Three lower bounds compared for a quadratic-plus-quartic potential in three dimensions

(a) A particle in three dimensions has H = −∇² + V with V = 9r⁴ + 2r² (ħ²/2m = 1). E₀ is its lowest energy. Bound E₀ by a solvable potential, by a factorization and by Temple's inequality.
(b) As in (a), with V = 9r⁴ + 9r².

Bounds are rounded outwards (lower ones down, upper ones up). Gaps, percentages and ratios of misses come from the rounded numbers as printed.

(a) The ground state has no node, so work among radial states. Here ∇²ψ = ψ″ + 2ψ′/r, with weight r².

The harmonic potential V₀ = 9r² has levels eₙ = 3(4n + 3). Since
  V − V₀ + 11/8 = 9r⁴ − 7r² + 11/8 = 9(r² − 7/18)² + 1/72 ≥ 0
min–max gives E₀ ≥ 9 − 11/8 = 61/8.

For real W(r), integrating ‖ψ′ + Wψ‖² by parts gives H = A†A + U, with A = d/dr + W and U = V + div W − W², where div W = W′ + 2W/r (it is enough to treat ψ that vanish near r = 0). As A†A ≥ 0, E₀ ≥ inf U, and a number lies under U if the difference can be written with no negative term. With W = br² + ar, U = (9 − b²)r⁴ − 2abr³ + (2 − a²)r² + 4br + 3a, and inf U is largest near a = 2.77 and b = 0.971. For W = r² + 11r/4,
  div W = 4r + 33/4 and W² = r⁴ + 11r³/2 + 121r²/16
  U = 8r⁴ − 11r³/2 − 89r²/16 + 4r + 33/4
  U − 33/4 = 8r⁴ − 11r³/2 − 89r²/16 + 4r = 8r²(r − 3/4)² + (13/2)r(r − 161/208)² + 703r/6656 ≥ 0
so E₀ ≥ 33/4 = 8.25.

Let E₁ be the next level in this sector. The harmonic potential V₀ = 16r² has levels eₙ = 4(4n + 3). Since
  V − V₀ + 49/9 = 9r⁴ − 14r² + 49/9 = 9(r² − 7/9)² ≥ 0
min–max gives E₁ ≥ 28 − 49/9 = 203/9. If E₁ ≥ ρ, then (H − E₀)(H − ρ) ≥ 0, so a state of mean energy η < ρ and variance σ² gives Temple's bounds η − σ²/(ρ − η) ≤ E₀ ≤ η.

For ψ = φ = e^(−2r²), (H − 12)ψ = (9r⁴ − 14r²)φ. Averaging over the normalized φ², ⟨rⁿ⁺²⟩/⟨rⁿ⟩ = (n + 3)/8, so ⟨r²⟩ = 3/8, ⟨r⁴⟩ = 15/64, ⟨r⁶⟩ = 105/512 and ⟨r⁸⟩ = 945/4096. Then
  (ψ, (H − 12)ψ) = ⟨9r⁴ − 14r²⟩ = 135/64 − 21/4 = −201/64
  ‖(H − 12)ψ‖² = ⟨81r⁸ − 252r⁶ + 196r⁴⟩ = 76545/4096 − 6615/128 + 735/16 = 53025/4096
so η = 12 − 201/64 = 567/64 and σ² = 53025/4096 − (201/64)² = 789/256. Thus E₀ ≥ 567/64 − (789/256)/(203/9 − 567/64) > 8.634.

So 8.634 ≤ E₀ ≤ 8.860, a gap of 2.6% of the zero-point energy. Numerically (uncertified) E₀ ≈ 8.7461. On the same scale the lower bounds 7.625, 8.250 and 8.634 miss it by 13%, 5.7% and 1.3%, and the upper by 1.3%. Here Temple's inequality comes 0.4961/0.1121 ≈ 4.4 times closer than the factorization.

(b) The harmonic potential V₀ = 16r² has levels eₙ = 4(4n + 3). Since
  V − V₀ + 11/8 = 9r⁴ − 7r² + 11/8 = 9(r² − 7/18)² + 1/72 ≥ 0
min–max gives E₀ ≥ 12 − 11/8 = 85/8.

With W = kr² + br + a, U = (9 − k²)r⁴ − 2bkr³ + (−2ak − b² + 9)r² + (4k − 2ab)r + 3b − a² + 2a/r, and inf U is largest near a = 0.146, b = 3.00 and k = 1.52. For W = 3r²/2 + 3r + 3/20,
  div W = 6r + 9 + 3/(10r) and W² = 9r⁴/4 + 9r³ + 189r²/20 + 9r/10 + 9/400
  U = 27r⁴/4 − 9r³ − 9r²/20 + 51r/10 + 3591/400 + 3/(10r)
  r(U − 563/50) = 27r⁵/4 − 9r⁴ − 9r³/20 + 51r²/10 − 913r/400 + 3/10 = (r − 3/4)²[(r − 1/3)²(27r/4 + 4847/1350) + 2(r − 1607/6480)² + 9575/839808] + 187r⁴/5400 + 349r³/14400 ≥ 0
so E₀ ≥ 563/50 = 11.26.

The harmonic potential V₀ = 25r² has levels eₙ = 5(4n + 3). Since
  V − V₀ + 64/9 = 9r⁴ − 16r² + 64/9 = 9(r² − 8/9)² ≥ 0
min–max gives E₁ ≥ 35 − 64/9 = 251/9.

For ψ = φ = e^(−9r²/4), (H − 27/2)ψ = (9r⁴ − 45r²/4)φ. Averaging over the normalized φ², ⟨rⁿ⁺²⟩/⟨rⁿ⟩ = (n + 3)/9, so ⟨r²⟩ = 1/3, ⟨r⁴⟩ = 5/27, ⟨r⁶⟩ = 35/243 and ⟨r⁸⟩ = 35/243. Then
  (ψ, (H − 27/2)ψ) = ⟨9r⁴ − 45r²/4⟩ = 5/3 − 15/4 = −25/12
  ‖(H − 27/2)ψ‖² = ⟨81r⁸ − 405r⁶/2 + 2025r⁴/16⟩ = 35/3 − 175/6 + 375/16 = 95/16
so η = 27/2 − 25/12 = 137/12 and σ² = 95/16 − (25/12)² = 115/72. Thus E₀ ≥ 137/12 − (115/72)/(251/9 − 137/12) = 80551/7116 > 11.319.

So 11.319 ≤ E₀ ≤ 11.417, a gap of 0.86% of the zero-point energy. Numerically (uncertified) E₀ ≈ 11.3730. On the same scale the lower bounds 10.625, 11.260 and 11.319 miss it by 6.6%, 0.99% and 0.47%, and the upper by 0.39%. Here Temple's inequality comes 0.113/0.054 ≈ 2.1 times closer than the factorization.